Relaxation rate of a facilitated spin chain with a softened constraint

In equilibrium the sites of an infinite chain independently hold 0 or 1, with probabilities 1/4 and 3/4. Site i is redrawn at rate 1 if at least one of the sets {i − 1, i + 3}, {i + 1, i + 2} and {i + 1, i + 3} holds only 1's, and at rate 1/20 otherwise. Bound the generator's gap Δ.

All bounds are rounded outwards (lower ones down, upper ones up). The percentage width comes from the printed bounds, as does the percentage after “at least”, which is rounded down.

Minus the generator is H = Σhᵢ, where hᵢ = g(1 − average over site i), and the rate g depends on the context, which is written with a dot for that site. Comparison with independent sites gives Δ ≥ 1/20.

On 2 free sites (in parentheses) between fixed ones, the slowest blocks of H are
0(00,01,10,11)000 (and 1 more with this spectrum): [[6,−3,−3,0], [−1,4,0,−3], [−1,0,4,−3], [0,−1,−1,2]]/80, eigenvalues 0, 1/20 (×2), 1/10
0(00,01,10,11)001 (and 4 more with this spectrum): [[6,−3,−3,0], [−1,4,0,−3], [−1,0,61,−60], [0,−1,−20,21]]/80, characteristic polynomial x(20x − 1)(1600x² − 1760x + 141), eigenvalues 0, 1/20, (22 − 7√7)/40, (22 + 7√7)/40
0(00,01,10,11)011: [[6,−3,−3,0], [−1,61,0,−60], [−1,0,61,−60], [0,−20,−20,40]]/80, characteristic polynomial x(80x − 61)(80x² − 107x + 8), eigenvalues 0, 0.0795, 61/80, 1.26
0(00,01,10,11)101 (and 4 more with this spectrum): [[63,−60,−3,0], [−20,80,0,−60], [−1,0,61,−60], [0,−20,−20,40]]/80, characteristic polynomial x(x − 1)(80x² − 164x + 65), eigenvalues 0, (41 − √381)/40, 1, (41 + √381)/40
1(00,01,10,11)010: [[63,−3,−60,0], [−1,61,0,−60], [−20,0,23,−3], [0,−20,−1,21]]/80, eigenvalues 0, 1/20, 1, 21/20

On 3 free sites, the slowest blocks of H are
0(000,001,010,011,100,101,110,111)000 (and 1 more with this spectrum): [[9,−3,−3,0,−3,0,0,0], [−1,7,0,−3,0,−3,0,0], [−1,0,7,−3,0,0,−3,0], [0,−1,−1,62,0,0,0,−60], [−1,0,0,0,7,−3,−3,0], [0,−1,0,0,−1,5,0,−3], [0,0,−1,0,−1,0,5,−3], [0,0,0,−20,0,−1,−1,22]]/80, characteristic polynomial x(20x − 1)²(10x − 1)²(64000x³ − 80000x² + 15440x − 751), eigenvalues 0, 1/20 (×2), 0.0787, 1/10 (×2), 0.145, …
0(000,001,010,011,100,101,110,111)001 (and 1 more with this spectrum): [[9,−3,−3,0,−3,0,0,0], [−1,7,0,−3,0,−3,0,0], [−1,0,64,−60,0,0,−3,0], [0,−1,−20,81,0,0,0,−60], [−1,0,0,0,7,−3,−3,0], [0,−1,0,0,−1,5,0,−3], [0,0,−1,0,−1,0,62,−60], [0,0,0,−20,0,−1,−20,41]]/80, eigenvalues 0, 1/20, 0.0866, (22 − 7√7)/40, 0.137, …

Upper bounds. A test function Σₓe^(ikx)uₓ gives Δ ≤ f/S, its Dirichlet form over its variance, per site. Below, [w] is 1 where the string w occurs and 0 elsewhere. For u = [0000] at k = 0, f sums probability × rate × |change|² over one direction of each move that contributes: 000(1→0)000 3/16384 × 1/80 × 16; 000(1→0)001 9/16384 × 1/80 × 9; 000(1→0)01 9/4096 × 1/80 × 4; 000(1→0)100 9/16384 × 1/80 × 1; 000(1→0)101 27/16384 × 1/4 × 1; 000(1→0)11 27/4096 × 1/4 × 1; 100(1→0)000 9/16384 × 1/80 × 9; 100(1→0)001 27/16384 × 1/80 × 4; 100(1→0)01 27/4096 × 1/80 × 1; 10(1→0)000 9/4096 × 1/80 × 4; 10(1→0)001 27/4096 × 1/80 × 1; 1(1→0)000 9/1024 × 1/80 × 1. S is the Fourier sum of the covariances at all distances, and both come from unrounded values. The best few distinct bounds from each length of string, with k the best multiple of π/2 or π/3 for each u:
u | mean | covariance at distance 0, 1, … | k | S | f | Δ ≤
[0] | 1/4 | 3/16 | 0 | 3/16 | 327/2048 | 109/128
[00] | 1/16 | 15/256, 3/256 | 0 | 21/256 | 0.0622 | 0.759
[10] | 3/16 | 39/256, −9/256 | π | 57/256 | 0.207 | 0.930
[000] | 1/64 | 63/4096, 15/4096, 3/4096 | 0 | 99/4096 | 5409/327680 | 601/880
[101] | 9/64 | 495/4096, −81/4096, 27/4096 | π | 711/4096 | 0.1457 | 0.840
[0000] | 1/256 | 255/65536, 63/65536, 15/65536, 3/65536 | 0 | 417/65536 | 735/262144 | 245/556
[00000] | 1/1024 | 0.000976, 0.000243, 0.0000601, 0.0000143, … | 0 | 0.001616 | 0.0007619 | 0.472
[000000] | 1/4096 | 0.000244, 0.0000610, 0.0000152, 3.76×10⁻⁶, … | 0 | 0.0004061 | 0.0002057 | 0.507
Optimizing u on 2, 3, 7, 9 sites (2, 4, 64, 256 parameters, 0.4 s) gives Δ ≤ 0.730, 0.593, 0.353, 0.349 at k = 0.

Lower bounds. Let εₘ be the least nonzero level of m consecutive terms with the worst fixed boundary. Terms more than 3 apart commute, so their products are ≥ 0, and ‖h‖ ≤ 1. Squaring the block and adding its translates, as Knabe did, then gives Δ ≥ (mεₘ − 3²)/(m − 3), which no length below makes positive. More flexibly, a semidefinite program makes Σᵢⱼhᵢhⱼ/(m − |i − j|) − γΣhᵢ/m + Y⊗1 − 1⊗Y ≥ 0 on the block, where Y acts on the excited states of m − 1 terms, within each class of strings that they connect. Over all translates Y cancels and only distant products are missing, so H² ≥ γH and Δ ≥ γ.
m | largest matrix | εₘ ≥ | that boundary | unknowns in Y | γ | seconds
4 | 16 | 1/20 | 0…000 | 448 | 0.170 | 0.1
5 | 32 | 1/20 | 0…000 | 1920 | 0.207 | 2
6 | 64 | 1/20 | 0…000 | 7936 | 0.248 | 95
7 | 128 | 0.049999 | 0…000 | – | not run | 0.1
8 | 256 | 0.049999 | 0…000 | – | not run | 0.5

What mattered at m = 5. Each version of that inequality is limited by a worst block state (uncertified), whose products at distance 0, 1, … add up to about the best γ, in units of its energy. With Y = 0 it has ≈0, ≈0, ≈0, 40, 60% of its energy on successive terms (averaged over degenerate states), whereas Y forces equal shares.
version | % of its energy in the leading contexts | products by distance | γ
Y = 0 | 1·100: 37, 1·000: 22, 1·010: 15, 0·100: 13, the rest: 13 | 0.0500, ≈0, ≈0, ≈0, ≈0 | 0.0499
no products beyond distance 3 | 0·000: 29, 0·100: 22, 1·000: 15, 0·010: 14, the rest: 20 | 0.087, 0.014, 0.032, 0.040 | 0.172
full | 0·100: 25, 0·000: 24, 1·000: 15, 1·010: 13, the rest: 23 | 0.094, 0.009, 0.030, 0.044, 0.031 | 0.207

So 0.248 ≤ Δ ≤ 0.349, a width of 29% of the upper bound. The level ε₈ ≤ 0.050001, with ≈0, ≈0, ≈0, ≈0, ≈0, ≈0, 40, 60% of its energy on successive terms (averaged over its degenerate states), lies at least 79% below Δ: the ends put it inside the bulk gap.